Handy–Bessis bounds for the potential 1/r − 0.5r⁴ inside a hard wall at r = 4 (five dimensions, ℓ = 3)

A particle in five dimensions has H = ½p² + V(r) inside a hard wall at r = 4, with V = 1/r − 0.5r⁴ and ħ = m = 1. Its angular momentum is ℓ = 3. Bound the lowest level of this sector, E₀.

Bounds, including derived ones, are rounded outwards (lower ones down, upper ones up). Widths and widening factors come from the printed numbers.

The reduced radial function u obeys −0.5u″ + Uu = Eu, with U = 10r⁻² + r⁻¹ − 0.5r⁴, and vanishes at the origin like r⁵. The lowest state has no node, so μₜ = ∫rᵗ Gu dr, with G = r⁵, are the moments of a positive measure. For a test function Gh, (H − E)Gh = GR with
  R = −0.5h″ − 5r⁻¹h′ + (−0.5r⁴ + r⁻¹ − E)h.
At E = E₀, ∫GRu dr = −σh(4), where σ = 0.5r⁵ |u′| at r = 4. Taking h = rᵗ gives
  −0.5μₜ₊₄ − Eμₜ + μₜ₋₁ − 0.5t(t + 9)μₜ₋₂ + σ·4ᵗ = 0
With μ₀ = 1, in terms of E, μ₁, μ₋₁, μ₂, μ₃ and μ₄,
  σ = E − μ₋₁ + 0.5μ₄
  μ₅ = 2 + 8E − 2Eμ₁ − 18μ₋₁ + 4μ₄
  μ₆ = −22 + 32E + 2μ₁ − 32μ₋₁ − 2Eμ₂ + 16μ₄
  μ₇ = 128E − 36μ₁ − 128μ₋₁ + 2μ₂ − 2Eμ₃ + 64μ₄

Their Hankel matrix must be positive, also when weighted by 4r⁻¹ − 1. For instance,
  μ₃μ₅ − μ₄² = 2μ₃ + 8Eμ₃ − 2Eμ₁μ₃ + 4μ₃μ₄ − 18μ₃μ₋₁ − μ₄² ≥ 0
  μ₄μ₆ − μ₅² = −4 − 32E − 64E² + 8Eμ₁ + 32E²μ₁ − 38μ₄ − 32Eμ₄ + 72μ₋₁ + 288Eμ₋₁ − 4E²μ₁² + 2μ₁μ₄ + 16Eμ₁μ₄ − 72Eμ₁μ₋₁ − 2Eμ₂μ₄ + 112μ₄μ₋₁ − 324μ₋₁² ≥ 0
Where that fails, some h has R > 0 and is not negative at a wall, which the integral above forbids at E₀. At E = −90,
  h = −r⁴ + 70r² − 315.8r + 399.21
  h′ = −4r³ + 140r − 315.8
  h″ = −12r² + 140
  R = 0.5r⁸ − 35r⁶ + 157.9r⁵ − 289.605r⁴ − r³ + 6326r² − 28352r + 34843.1 + 1978.21r⁻¹
R is positive for 0 < r < 4, with minimum 0.32 at r ≈ 3.82. As h > 0 too, the local energy E + R/h exceeds E, and E₀ > −90 (Barta).
At E = −81,
  h = −r⁶ + 15r⁵ − 74r⁴ + 56.4r³ + 666.5r² − 2150.83r + 2009.7202
  h′ = −6r⁵ + 75r⁴ − 296r³ + 169.2r² + 1333r − 2150.83
  h″ = −30r⁴ + 300r³ − 888r² + 338.4r + 1333
  R = 0.5r¹⁰ − 7.5r⁹ + 37r⁸ − 28.2r⁷ − 414.25r⁶ + 2289.415r⁵ − 6938.8601r⁴ + 3969.4r³ + 55966.9r² − 174565.93r + 153305.0062 + 12763.8702r⁻¹
R is positive for 0 < r < 4, with minimum 0.0034 at r ≈ 3.70. Here h(4) = 0.0002, and h changes sign at r ≈ 3.43 and just inside the wall. Kept only where h < 0, so that hR < 0, the test function is a trial state of energy below E, so E₀ < −81.
At E = −83,
  h = r⁸ − 29r⁷ + 366r⁶ − 2626.7r⁵ + 11729.18r⁴ − 33381.37r³ + 59150.907r² − 59683.4683r + 26261.76121
  h′ = 8r⁷ − 203r⁶ + 2196r⁵ − 13133.5r⁴ + 46916.72r³ − 100144.11r² + 118301.814r − 59683.4683
  h″ = 56r⁶ − 1218r⁵ + 10980r⁴ − 52534r³ + 140750.16r² − 200288.22r + 118301.814
  R = −0.5r¹² + 14.5r¹¹ − 183r¹⁰ + 1313.35r⁹ − 5781.59r⁸ + 14284.685r⁷ + 705.5465r⁶ − 186184.36585r⁵ + 941294.359395r⁴ − 2666990.03r³ + 4571185.231r² − 4293712.3019r + 1469382.73513 + 324679.10271r⁻¹
R is positive for 0 < r < 4. Here h(4) = 0.00001, and h changes sign at r ≈ 3.21 and just inside the wall, so E₀ < −83.
The table has the best bounds found as more moments are used, each with an exactly checked h. Diagonalization guides the search for E. The interval's width is relative to the first excitation energy in this sector, E₁ − E₀ ≈ 27.9.

moments up to | matrix size | E₀ | width | seconds
r⁴ | 3 | ≥ −129 | — | 0.03
r⁶ | 4 | ≥ −102 | — | 0.03
r⁸ | 5 | [−87.8, −42] | 1.6 | 0.06
r¹⁰ | 6 | [−84.2, −81.7] | 0.090 | 0.06
r¹² | 7 | [−84.1, −83.14] | 0.034 | 0.07
r¹⁴ | 8 | [−83.473, −83.401] | 0.0026 | 0.08
r¹⁶ | 9 | [−83.436, −83.404] | 0.0011 | 0.09
r²⁰ | 11 | [−83.4269, −83.42604] | 3.1×10⁻⁵ | 0.2
r²⁴ | 13 | [−83.426339, −83.426321] | 6.5×10⁻⁷ | 0.3
r²⁸ | 15 | [−83.4263321, −83.4263317] | 1.4×10⁻⁸ | 0.4

With moments up to r¹²: leaving out the matrix weighted by 4r⁻¹ − 1 widens the interval to [−87.5, −82.4], by a factor of 5.3.

E₀ is concave in the coefficient of r⁻¹ in V, with slope ⟨r⁻¹⟩. The same method gives E₀ ≥ −83.506769 at 0.7 and E₀ ≥ −83.345897 at 1.3. The chords to E₀ ≤ −83.4263317 at 1 put ⟨r⁻¹⟩ in [0.2681156, 0.2681244], and diagonalization gives 0.2681199.

Let E* be the lowest level for ℓ = 4. With test functions r⁶ h, and now μₜ = ∫rᵗ r⁶ u dr and σ = 0.5r⁶ |u′| at r = 4,
  R = −0.5h″ − 6r⁻¹h′ + (−0.5r⁴ + r⁻¹ − E)h
  −0.5μₜ₊₄ − Eμₜ + μₜ₋₁ − 0.5t(t + 11)μₜ₋₂ + σ·4ᵗ = 0
  σ = E − μ₋₁ + 0.5μ₄
  μ₅ = 2 + 8E − 2Eμ₁ − 20μ₋₁ + 4μ₄
  μ₆ = −26 + 32E + 2μ₁ − 32μ₋₁ − 2Eμ₂ + 16μ₄
At E = −84,
  h = r⁶ − 21r⁵ + 183.4r⁴ − 852.81r³ + 2227.443r² − 3099.15r + 1794.95201
  h′ = 6r⁵ − 105r⁴ + 733.6r³ − 2558.43r² + 4454.886r − 3099.15
  h″ = 30r⁴ − 420r³ + 2200.8r² − 5116.86r + 4454.886
  R = −0.5r¹⁰ + 10.5r⁹ − 91.7r⁸ + 426.405r⁷ − 1029.7215r⁶ − 213.425r⁵ + 14436.123995r⁴ − 70612.64r³ + 180750.402r² − 240192.147r + 118720.05984 + 20389.85201r⁻¹
R is positive for 0 < r < 4, with minimum 2.1×10⁻⁴ at r ≈ 3.77. Also h > 0, so E* > −84.
At E = −81.4,
  h = −r⁶ + 14r⁵ − 56r⁴ − 73r³ + 1131r² − 2983.592r + 2606.3683
  h′ = −6r⁵ + 70r⁴ − 224r³ − 219r² + 2262r − 2983.592
  h″ = −30r⁴ + 280r³ − 672r² − 438r + 2262
  R = 0.5r¹⁰ − 7r⁹ + 28r⁸ + 36.5r⁷ − 646.9r⁶ + 2630.396r⁵ − 5796.58415r⁴ − 6558.2r³ + 93670.4r² − 240200.3888r + 194471.78762 + 20507.9203r⁻¹
R is positive for 0 < r < 4, with minimum 0.0028 at r ≈ 3.70. Here h(4) = 0.0003, and h changes sign at r ≈ 3.39 and just inside the wall, so E* < −81.4.
Moments up to r²⁸ put E* in [−83.0665106, −83.0665102], and E* − E₀ in [0.3598211, 0.3598219].